Boundary terms in a cluster bound for the ionic Hubbard model on a chain with triangles, four-rings and five sites per cell at n = 1

Spin-½ electrons move on an infinite one-dimensional lattice with sites A, B, C, D and E in each cell. Each cell's bonds, with the far end's cell offset in brackets, are of four types:
  α: A–B
  β: A–D, B–D, D–A(1), D–B(1)
  γ: A–E, B–C
  δ: C–E
Coordination numbers are 4 for A, B and D, and 2 for C and E.

  H = −Σ_bonds t T_ij + Σ_sites [U d_i + ε n_i],

with T_ij = Σ_σ (c†_iσ c_jσ + h.c.), n_i = n_i↑ + n_i↓ and d_i = n_i↑ n_i↓. Here t = 1 and U = 6; ε = −1 on A and B; ε = 1 on C, D and E. There is n = 1 electron per site, and e is the ground-state energy per site.

Take the cluster A0 B0 C0 D0 E0 A1, with sites numbered 1 to 6 in that order. Sites are named by position, so B1 is site B of cell 1. Which equalities between the means of equivalent operators raise its lower bound on e most, starting from equal weights?

Bounds are rounded outwards (lower ones down, upper ones up). Gaps and percentages come from the printed numbers.

Averaging a ground state over the lattice's symmetries keeps its energy and gives equivalent terms equal means. The equivalent sites are A ~ B and C ~ E. So if a cluster operator h has the same total coefficient, for each type of term, as one cell of H − μ Σ n_i, then 5e − 5μ = ⟨h⟩, which is at least the lowest level λ of h over all sectors of particle number and Sᶻ. Each bound has its own best μ, and a cluster's means refer to a mixture of the lowest states of h with the right density. The cluster has the bonds α 12, β 14 24 46, γ 15 23, δ 35. Equal weights give
  h = −(T_12 + T_15 + T_23 + T_35) − (4/3)(T_14 + T_24 + T_46) + 4(d_1 + d_2 + d_6) + 6(d_3 + d_4 + d_5) − (2/3)(n_1 + n_2 + n_6) + (n_3 + n_4 + n_5) − μ[(2/3)(n_1 + n_2 + n_6) + (n_3 + n_4 + n_5)],
and e ≥ −0.5720 at μ ≈ 4.15. The largest sector has 400 states. Some of the means that should agree are (uncertified)
  d_1 0.128, d_2 0.128, d_6 0.170;
  n_1 1.048, n_2 1.048, n_6 1.118;
  T_14 0.634, T_24 0.634, T_46 1.351.

Upper bounds come from trial states. Uncorrelated sites, filled at random so as to minimize just the on-site terms, have energy 0.2. A Hartree–Fock state (local spins up to 0.45, hardly any net spin) gives e ≤ −0.2525. Matrix-product states of bond dimension 16, 40 and 100 give e ≤ −0.3089, −0.3300 and −0.3375. A gap is the distance from a lower bound to −0.3375, relative to the energy 0.2 + 0.3375 = 0.5375 gained over the uncorrelated sites.

If operators F and G are equivalent in the lattice, a multiple of F − G may be added to h, and the best one forces ⟨F⟩ = ⟨G⟩. We write S_i for the spin at i, X_ij = Σ_σ (c†_iσ c_jσ + h.c.) n_i,−σ, Y_ij = Σ_σ (c†_iσ c_jσ + h.c.)(n_i,−σ − n_j,−σ)², S_ij = ½ c†_i σ c_j + h.c. (σ being the Pauli matrices) and R_kij = c†_k↑ c†_k↓ (c_i↓ c_j↑ + c_j↓ c_i↑) + h.c. For the five types of operator whose means disagree most, among simple ones on up to three orbitals, imposing just the most violated relation gives
  Y_46 − Y_24, with mean 0.752: e ≥ −0.5523;
  T_46 − T_24, with mean 0.717: e ≥ −0.5532;
  n_2 T_46 − n_6 T_24, with mean 0.664: e ≥ −0.5575;
  n_1 T_46 − n_6 T_14, with mean 0.664: e ≥ −0.5575;
  X_64 − X_24, with mean 0.490: e ≥ −0.5559.
Each step below makes such trials and keeps the best, reoptimizing all coefficients. An arrow is a translation, and ~ another symmetry.
step | F | G | their sites | ⟨F⟩, ⟨G⟩ before | both after | lower bound | its rise as a share of the starting gap
1 | Y_46 | Y_24 | D0 A1 ~ B0 D0 | 1.207, 0.455 | 0.880 | −0.5523 | 8.4%
2 | Y_46 | Y_14 | D0 A1 ~ A0 D0 | 0.880, 0.375 | 0.724 | −0.5406 | 5.0%
3 | S_1·S_4 | S_4·S_6 | A0 D0 ~ D0 A1 | −0.196, −0.313 | −0.246 | −0.5360 | 2.0%
4 | S_2·S_4 | S_4·S_6 | B0 D0 ~ D0 A1 | −0.206, −0.246 | −0.232 | −0.5349 | 0.5%
5 | n_6 d_2 | n_2 d_6 | A1 B0 ~ B0 A1 | 0.147, 0.126 | 0.138 | −0.5344 | 0.2%
6 | n_6 | n_2 | A1 ~ B0 | 1.101, 1.062 | 1.084 | −0.5322 | 0.9%
7 | n_3 T_15 | n_5 T_23 | C0 A0 E0 ~ E0 B0 C0 | 0.705, 0.646 | 0.676 | −0.5320 | 0.1%
8 | T_46 | T_24 | D0 A1 ~ B0 D0 | 0.946, 0.912 | 0.932 | −0.5303 | 0.7%
9 | X_24 | X_64 | B0 D0 ~ A1 D0 | 0.574, 0.534 | 0.555 | −0.5290 | 0.6%
10 | R_624 | R_246 | A1 B0 D0 ~ B0 D0 A1 | 0.024, −0.024 | −0.007 | −0.5269 | 0.9%
11 | S_3·S_12 | S_5·S_12 | C0 A0 B0 ~ E0 A0 B0 | 0.066, 0.026 | 0.046 | −0.5267 | 0.1%
12 | d_2 T_46 | d_6 T_24 | B0 D0 A1 ~ A1 B0 D0 | 0.149, 0.121 | 0.141 | −0.5258 | 0.4%

Steps 1, 2, 3, 4, 5, 7, 9, 10, 11 and 12 bring in operators that h did not contain. Rounded to three decimals, the final certificate, at μ = 3.809, adds to h
  −0.216(Y_46 − Y_24) + 0.056(Y_46 − Y_14) + 0.222(S_1·S_4 − S_4·S_6) + 0.016(S_2·S_4 − S_4·S_6) + 2.222(n_6 d_2 − n_2 d_6) + 2.11(n_6 − n_2) + 0.058(n_3 T_15 − n_5 T_23) + 0.773(T_46 − T_24) + 0.494(X_24 − X_64) + 0.363(R_624 − R_246) + 0.044(S_3·S_12 − S_5·S_12) + 0.33(d_2 T_46 − d_6 T_24).
With 0, 1, 2, … electrons the lowest levels are about 0.00, −7.34, −13.12, −16.56, −19.17, −20.84, −21.674, −21.674, −20.81, −18.64, −15.27, −10.87, −6.09. The proved minimum gives e ≥ [−21.6738 + 3.809 × 5]/5 ≥ −0.5258.

Optimizing the weights of H's terms imposes 9 relations and gives −0.5281. Whole families, with P_ij = c†_i↑ c†_i↓ c_j↓ c_j↑ + h.c., add to that:
family | more relations | lower bound | share of that gap closed
+ X_ij | 14 | −0.5203 | 4.1%
+ n_i d_j | 14 | −0.5250 | 1.6%
+ S_k·S_ij | 16 | −0.5258 | 1.2%
+ d_k S_i·S_j | 16 | −0.5261 | 1.0%
+ Y_ij | 5 | −0.5271 | 0.5%
+ R_kij | 16 | −0.5274 | 0.4%
+ n_i n_j | 5 | −0.5276 | 0.3%
+ d_i d_j | 5 | −0.5277 | 0.2%
+ n_k T_ij | 16 | −0.5278 | 0.2%
+ d_k T_ij | 16 | −0.5279 | 0.1%
+ S_i·S_j | 5 | −0.5279 | 0.1%
+ P_ij | 5 | −0.5280 | 0.1%
+ the families on up to two orbitals together | 55 | −0.5192 | 4.7%
The first eight families' largest mismatches at the optimized weights are X_14 0.584 against X_64 0.516; n_4 d_6 0.081 against n_4 d_1 0.065; S_1·S_46 0.018 against S_6·S_14 −0.016; d_1 S_4·S_6 −0.019 against d_6 S_1·S_4 −0.028; Y_14 0.753 against Y_46 0.728; R_614 0.006 against R_146 −0.015; n_4 n_6 0.866 against n_1 n_4 0.858; d_4 d_6 0.005 against d_1 d_4 0.003.
The families T_ij, n_k n_i n_j and n_k S_i·S_j, with 22 relations in all, gain next to nothing alone and have no row. The last row took 4 s from a warm start, and the twelve chosen relations reach 88% of its gain over their starting point.

The gap 0.1817 of the best bound splits among the terms of H by the difference of their uncertified means:
term | coefficient per site | mean in the bound | in the best trial state | part of the gap
d_i on A and B | 2.4 | 0.143 | 0.123 | −0.048
n_i on A and B | −0.4 | 1.087 | 1.078 | 0.004
d_i on C and E | 2.4 | 0.048 | 0.043 | −0.012
n_i on C and E | 0.4 | 0.975 | 0.972 | −0.001
d_i on D | 1.2 | 0.083 | 0.043 | −0.048
n_i on D | 0.2 | 0.875 | 0.901 | 0.005
T_ij on α bonds | −0.2 | 0.292 | 0.317 | −0.005
T_ij on β bonds | −0.8 | 0.929 | 0.558 | 0.297
T_ij on γ bonds | −0.4 | 0.622 | 0.691 | −0.028
T_ij on δ bonds | −0.2 | 0.790 | 0.698 | 0.018

Result: −0.5192 ≤ e ≤ −0.3375, a gap of 34%. The lower bound comes from adding the families on up to two orbitals together, by a separate certificate that is not shown. The best mean-field energy found, −0.2525, is too high by 0.0850 to 0.2667.